Which of these lower bounds are real? One C=S bond and two lone pairs of the molecule O=C=CC=S

The molecule C₃H₂OS (SMILES O=C=CC=S, with its heavy atoms numbered from the left). It lies in the xy plane. Bond lengths in Å: C4–S 1.63. We keep 8 electrons in 6 localized RHF/6-31G orbitals, and freeze the other 36. Filled in the mean field: 1 = σ(C4–S), 2 = s(S), 3 = πz(C4–S), 4 = p(S). Empty: 5 = πz*(C4–S), 6 = σ*(C4–S).
H = Σ h_pq E_pq + ½ Σ (pq|rs) (E_pq E_rs − δ_qr E_ps), where E_pq = a†_p↑ a_q↑ + a†_p↓ a_q↓. It is defined by these rounded integrals, in millihartree, with h_pq = h_qp and (pq|rs) = (qp|rs) = (rs|pq). Any others are small, and are set to zero.
h11 = −3823, h22 = −3517, h33 = −3022, h44 = −3131, h55 = −2595, h66 = −2834, h12 = −263, h14 = −5, h16 = 192, h24 = 2, h26 = 168, h35 = 237, h46 = −7
(11|11) = 665, (11|22) = 364, (11|33) = 426, (11|44) = 396, (11|55) = 451, (11|66) = 554, (22|22) = 554, (22|33) = 384, (22|44) = 458, (22|55) = 315, (22|66) = 402, (33|33) = 389, (33|44) = 365, (33|55) = 372, (33|66) = 402, (44|44) = 463, (44|55) = 313, (44|66) = 395, (55|55) = 448, (55|66) = 423, (66|66) = 515
(12|12) = 17, (13|13) = 43, (14|14) = 26, (15|15) = 24, (16|16) = 126, (23|23) = 58, (24|24) = 90, (25|25) = 35, (26|26) = 53, (34|34) = 18, (35|35) = 104, (36|36) = 21, (45|45) = 8, (46|46) = 22, (56|56) = 28
(11|12) = 25, (11|16) = 65, (11|26) = −80, (11|35) = 44, (22|12) = −3, (22|16) = −83, (22|26) = 37, (22|35) = −105, (33|12) = 17, (33|16) = −8, (33|26) = −32, (33|35) = −20, (44|12) = 22, (44|16) = −63, (44|26) = −17, (44|35) = −68, (55|12) = 3, (55|16) = 71, (55|26) = −41, (55|35) = 68, (66|12) = 12, (66|16) = 38, (66|26) = −46, (66|35) = 17
(12|16) = −19, (12|26) = −24, (12|35) = −9, (13|15) = 15, (13|23) = 21, (13|25) = −19, (13|36) = −7, (13|56) = 30, (14|24) = 25, (14|46) = −21, (15|23) = −5, (15|36) = 16, (15|56) = 17, (16|26) = −16, (16|35) = 88, (23|25) = −44, (23|36) = −14, (23|56) = 9, (24|46) = −20, (25|36) = 7, (25|56) = −11, (26|35) = −20, (34|45) = −11

Several shortcuts offer a lower bound on the lowest singlet level without proving a gap. The aim is to refute each with a trial state, or else to prove it properly. The exact low levels and their states were computed first, by diagonalization. No proof relies on them, but they were used to pose the problem, and help to choose where to start and when to stop. A ket such as |222ud0⟩ is the normalized, spin-adapted configuration with those occupations n1, n2, …, where u and d are single electrons that raise and lower the running spin by ½ (Condon–Shortley phases, creators in orbital order). Numbers are shown rounded, so 0.00 need not be exactly zero, and bounds are rounded outwards. Any number whose inputs aren't all shown comes from unrounded values, and a list of the lowest or largest may stop within a tie.

Setting up
E₁ ≤ E₂ ≤ … are the levels of H on the 105 singlet configurations of 8 electrons.
Measure energies from ⟨222200|H|222200⟩ = −15847. The mean field of |222200⟩, F_pq = h_pq + Σ_r n_r [(pq|rr) − ½(pr|rq)], has F11 = −872, F22 = −716, F33 = −402, F44 = −364, F55 = 136, F66 = 450 and F12 = −209, with the rest at most 7 in size.
The lowest diagonal energies:
  |222200⟩ at 0
  ⟨222ud0|H|222ud0⟩ = F55 − F44 − (44|55) + 2(45|45) = 136 + 364 − 313 + 2·8 = 203 (p(S) → πz*)
  ⟨22u2d0|H|22u2d0⟩ = F55 − F33 − (33|55) + 2(35|35) = 136 + 402 − 372 + 2·104 = 374 (πz → πz*)
  ⟨222u0d|H|222u0d⟩ = F66 − F44 − (44|66) + 2(46|46) = 450 + 364 − 395 + 2·22 = 463 (p(S) → σ*)

A trial state for E₁
Let ψ be the normalized lowest state in a trial space of selected configurations, with the mean μ (an upper bound), the residual r = (H − μ)ψ and the variance σ² = |r|². Select |222200⟩ and |022202⟩. Their matrix's lower triangle:
  |222200⟩: 0
  |022202⟩: 126, 1860
Then μ = −8.497 and σ² = 43600. Here ψ = 1.00|222200⟩ − 0.07|022202⟩. The trial space holds the lowest configuration and the one that couples to it most. It was picked from seven simple trial spaces, favouring those for which the exact level shows that shortcuts fail. If the first level is E and the second is at least β > μ, then ⟨(H − E)(H − β)⟩ ≥ 0 gives Temple's bound E ≥ μ − σ²/(β − μ), whose last term is the loss.

The shortcuts (none of them proved, with Δ = H_ff − μ)
  (a) Temple's formula with the second Ritz value: β = 1868.5 gives −8.5 − 43600/1877 = −31.7
  (b) Temple's formula with the second diagonal energy: β = 203 gives −8.5 − 43600/211.5 = −214.6
  (c) Weinstein's μ − σ, as some level lies within σ of μ: −8.5 − √43600 = −217.3
  (d) Second order, μ − Σ r²/Δ, as if it overshot: −8.5 − (104²/641 + 114²/1280 + 102²/1147 + …) = −51.0
  (e) The line through the lowest configuration's and ψ's variance and mean, at zero variance: −8.5·61600/(61630 − 43600) = −29.0

What could they have missed?
A configuration with coupling r that lies Δ higher should lower a state by the gain √(Δ²/4 + r²) − Δ/2. The gains for ψ add up to 42, as if its residual lay 43600/42 = 1000 above μ, so any β much above 1000 is suspect. But the residual can't warn of a state that ψ barely couples to. Each low configuration, less the gains from those above it:
  |222200⟩: 0 − 53 = −53, with 1.00 in ψ
  |222ud0⟩: 203 − 102 = 101, with r = 0
  |22u2d0⟩: 374 − 136 = 238, with r = −1.4
  |222u0d⟩: 463 − 79 = 384, with r = −9.9

To second order, E₁ ≈ −50. So try to prove E₁ > −217.3, which takes a lower bound on E₁.

A lower bound on E₁
The bootstrap bounds an operator from below by writing it, at fixed electron number and spin, as a constant plus spin-summed squares |O|² = O†O of combinations of aa, a†a† or a†a (the P, Q and G conditions). Its certificates are checked exactly but not printed. The bootstrap of H itself gives E₁ ≥ −49.5. Below, S_pq = ½ a†_p σ a_q is a spin density. In |222200⟩ the squares add up to 49.5, with 36 from densities, 6 from spin densities, 5 from hole pairs and the rest from electron pairs. That includes 34 from 277|E_16 + 0.6E_35 + 0.3(n1 − 2) + 0.3E_21 + 0.2E_53 + …|² and 5.4 from 158|S_16 + 0.8S_35 − 0.3S_22 + 0.3S_44 − 0.13S_53 + …|².

Hence E₁ ≥ −49.5, which is above −51. So (b), (c) and (d) are true.

To second order, E₁ ≈ −50. So try to prove E₁ < −29, which takes an upper bound on E₁.

Improving the trial state for E₁
Each addition cancels its share of σ², but brings new residuals.
Candidates to add:
  |220220⟩ (πz² → πz*²): r = 0.998·104 = 104, Δ = 641, gain 16, share 25%
  |2uu2dd⟩: r = −0.998·47 = −47, Δ = 1262, gain 1.7, share 5%
  |u2u2dd⟩ (σ πz → πz* σ*): r = 0.998·124.7 − 0.067·152 = 114, Δ = 1280, gain 10, share 30%
  |u2d2ud⟩: r = −0.998·104 + 0.067·28 = −102, Δ = 1147, gain 9.0, share 24%
This step's goal is to bring the upper bound on E₁ below −29.1. Steps of one configuration were tried first, but the best falls short of that. Add |220220⟩ and |u2d2ud⟩, the best two of these for μ. Then μ = −32.8 and σ² = 17200. Choosing by gain gives μ = −31.2, σ² = 18800.

Hence E₁ ≤ −32.8, which is below −31.7. So (a) and (e) are false.

Result
So E₁ lies in [−49.5, −32.8], a window of 16.7.
  (a) −31.7: false, by at least 1
  (b) −214.6: true, with at least 165 to spare
  (c) −217.3: true, with at least 167 to spare
  (d) −50.99: true, with at least 1.4 to spare
  (e) −29.02: false, by at least 3.7
Diagonalization gives E₁ = −47.54 and E₂ = 124 (computed). So (b) reached a true bound from a false β.

A second case: the out-of-plane π electrons of the molecule O=C=CC=S with its O–C2 bond stretched to 2.45 Å

The molecule C₃H₂OS (SMILES O=C=CC=S, with its heavy atoms numbered from the left), with its O–C2 bond stretched from 1.15 to 2.45 Å. Bond lengths in Å: C2–C3 1.31; C4–S 1.63. We keep 6 electrons in 5 localized RHF/6-31G orbitals, and freeze the other 38. Filled in the mean field: 1 = p(O), 2 = π(C2–C3), 3 = π(C4–S). Empty: 4 = π*(C4–S), 5 = π*(C2–C3).
Now H has these integrals:
h11 = −1850, h22 = −1658, h33 = −1417, h44 = −1252, h55 = −1335, h12 = −3, h13 = 2, h14 = −2, h15 = 7, h23 = −55, h24 = 12, h25 = 21, h34 = −119, h35 = 46, h45 = 45
(11|11) = 797, (11|22) = 162, (11|33) = 96, (11|44) = 104, (11|55) = 180, (22|22) = 442, (22|33) = 213, (22|44) = 262, (22|55) = 451, (33|33) = 387, (33|44) = 384, (33|55) = 202, (44|44) = 447, (44|55) = 241, (55|55) = 494
(23|23) = 12, (24|24) = 28, (25|25) = 131, (34|34) = 113, (35|35) = 14, (45|45) = 14
(11|14) = 4, (11|15) = −21, (11|23) = −8, (11|24) = −10, (11|25) = 34, (11|34) = 14, (11|35) = −16, (22|15) = 6, (22|23) = −9, (22|24) = −46, (22|25) = −20, (22|34) = 56, (22|35) = −33, (22|45) = 32, (33|14) = −2, (33|15) = 3, (33|23) = 21, (33|24) = 38, (33|25) = −31, (33|34) = −9, (33|35) = 31, (33|45) = −8, (44|12) = −2, (44|14) = −2, (44|15) = 3, (44|23) = 36, (44|24) = 47, (44|25) = −48, (44|34) = 65, (44|35) = 22, (44|45) = 7, (55|15) = 6, (55|23) = −19, (55|24) = −52, (55|25) = 19, (55|34) = 46, (55|35) = −43, (55|45) = 27
(12|25) = 3, (23|24) = 13, (23|25) = −21, (23|34) = 22, (23|35) = 5, (23|45) = 3, (24|25) = 5, (24|34) = 14, (24|35) = 10, (24|45) = −9, (25|34) = −7, (25|35) = −19, (25|45) = −30, (34|35) = −16, (34|45) = 18, (35|45) = −2

Several shortcuts offer a lower bound on the lowest singlet level without proving a gap. The aim is to refute each with a trial state, or else to prove it properly. Again the exact levels and states were used to pose the problem, and help to choose where to start and when to stop.

Setting up
E₁ ≤ E₂ ≤ … are the levels of H on the 50 singlet configurations of 6 electrons.
Measure energies from ⟨22200|H|22200⟩ = 2h11 + 2h22 + 2h33 + (11|11) + (22|22) + (33|33) + 4(11|22) + 4(11|33) + 4(22|33) − 2(23|23) = −2·1850 − 2·1658 − 2·1417 + 797 + 442 + 387 + 4·162 + 4·96 + 4·213 − 2·12 = −6364. The mean field of |22200⟩ has F11 = −537, F22 = −478, F33 = −424, F44 = 107, F55 = 186, F23 = −59 and F45 = 104, with the rest at most 3 in size.
The lowest diagonal energies:
  |22200⟩ at 0
  ⟨22ud0|H|22ud0⟩ = F44 − F33 − (33|44) + 2(34|34) = 107 + 424 − 384 + 2·113 = 373 (π(C4–S) → π*(C4–S))
  ⟨2u2d0|H|2u2d0⟩ = F44 − F22 − (22|44) + 2(24|24) = 107 + 478 − 262 + 2·28 = 379 (π(C2–C3) → π*(C4–S))
  |22u0d⟩ at 436, |2u20d⟩ at 475

A trial state for E₁
Select |22200⟩ and |20202⟩. Their matrix's lower triangle:
  |22200⟩: 0
  |20202⟩: 131, 722
Then μ = −23.0 and σ² = 17400. Here ψ = 0.98|22200⟩ − 0.17|20202⟩. The trial space holds the lowest configuration and the one that couples to it most. It was picked from eight simple trial spaces, favouring those for which the exact level shows that shortcuts fail.

The shortcuts (none of them proved, with Δ = H_ff − μ)
  (a) Temple's formula with the second Ritz value: β = 745 gives −23.0 − 17360/768 = −45.6
  (b) Temple's formula with the second diagonal energy: β = 373 gives −23.0 − 17400/396 = −66.9
  (c) Weinstein's μ − σ, as some level lies within σ of μ: −23.0 − √17360 = −154.8
  (d) Second order, doubled for safety, μ − 2 Σ r²/Δ: −23.0 − 2(111²/609 + 43²/855 + 27²/776 + …) = −75.5
  (e) The line through the lowest configuration's and ψ's variance and mean, at zero variance: −23.03·33500/(33500 − 17360) = −47.8

What could they have missed?
The gains for ψ add up to 26, as if its residual lay 17360/25.6 = 678 above μ, so any β much above 655 is suspect. Each low configuration, less the gains from those above it:
  |22200⟩: 0 − 48 = −48, with 0.98 in ψ
  |22ud0⟩: 373 − 179 = 194, with r = −1.4
  |2u2d0⟩: 379 − 120 = 259, with r = 7.3
  |22u0d⟩: 436 − 137 = 299, with r = −5.1

To second order, E₁ ≈ −49. So try to prove E₁ > −154.8, which takes a lower bound on E₁.

A lower bound on E₁
The bootstrap of H itself gives E₁ ≥ −57.9. In |22200⟩ the squares add up to 57.9, with 9 from densities, 31 from spin densities, 9 from hole pairs and the rest from electron pairs. That includes 21 from 114|S_34 + 0.8S_25 + 0.4S_24 + 0.3S_22 − 0.3S_43 + …|² and 9.4 from 170|S_25 − 0.7S_34 + 0.2S_22 − 0.2S_44 − 0.2S_52 + …|².

Hence E₁ ≥ −57.9, which is above −66.9. So (b), (c) and (d) are true.

To second order, E₁ ≈ −48.6. So try to prove E₁ < −45.6, which takes an upper bound on E₁.

Improving the trial state for E₁
Candidates to add:
  |22020⟩ (π(C4–S)² → π*(C4–S)²): r = 0.985·113 = 111, Δ = 609, gain 20, share 71%
  |220ud⟩: r = −0.985·22.6 = −22.3, Δ = 761, gain 0.65, share 3%
  |2uudd⟩: r = −0.985·29.4 + 0.17·12 = −26.9, Δ = 776, gain 0.93, share 4%
  |2ud02⟩ (π(C2–C3) π(C4–S) → π*(C2–C3)²): r = 0.985·27 + 0.17·98 = 43, Δ = 855, gain 2.2, share 11%
This step's goal is to bring the upper bound on E₁ below −45.7. Steps of one configuration were tried first, but the best falls short of that. Add |22020⟩ and |220ud⟩, the best two of these for μ. Then μ = −45.999 and σ² = 6950. Choosing by gain gives μ = −44.8, σ² = 7360.

Hence E₁ ≤ −45.9, which is below −45.6. So (a) is false.

To second order, E₁ ≈ −54. So try to prove E₁ < −47.8, which takes an upper bound on E₁.

Improving the trial state for E₁
Candidates to add:
  |22ud0⟩: r = −20.3, Δ = 419, gain 0.98, share 6%
  |2ud02⟩: r = 42.9, Δ = 878, gain 2.1, share 26%
  |20022⟩ (π(C2–C3)² π(C4–S)² → π*(C4–S)² π*(C2–C3)²): r = −44, Δ = 1346, gain 1.4, share 28%
Add |2ud02⟩, the best one of these for μ. Then μ = −48.1 and σ² = 6090. Instead, |22ud0⟩ gives μ = −47.0, σ² = 6730; |20022⟩ gives μ = −47.5, σ² = 5410.

Hence E₁ ≤ −48.1, which is below −47.8. So (e) is false.

Result
So E₁ lies in [−57.9, −48.1], a window of 9.8.
  (a) −45.64: false, by at least 2.4
  (b) −66.87: true, with at least 8.9 to spare
  (c) −154.8: true, with at least 96 to spare
  (d) −75.5: true, with at least 17 to spare
  (e) −47.834: false, by at least 0.26
Diagonalization gives E₁ = −55.91 and E₂ = 203 (computed). So (b) reached a true bound from a false β.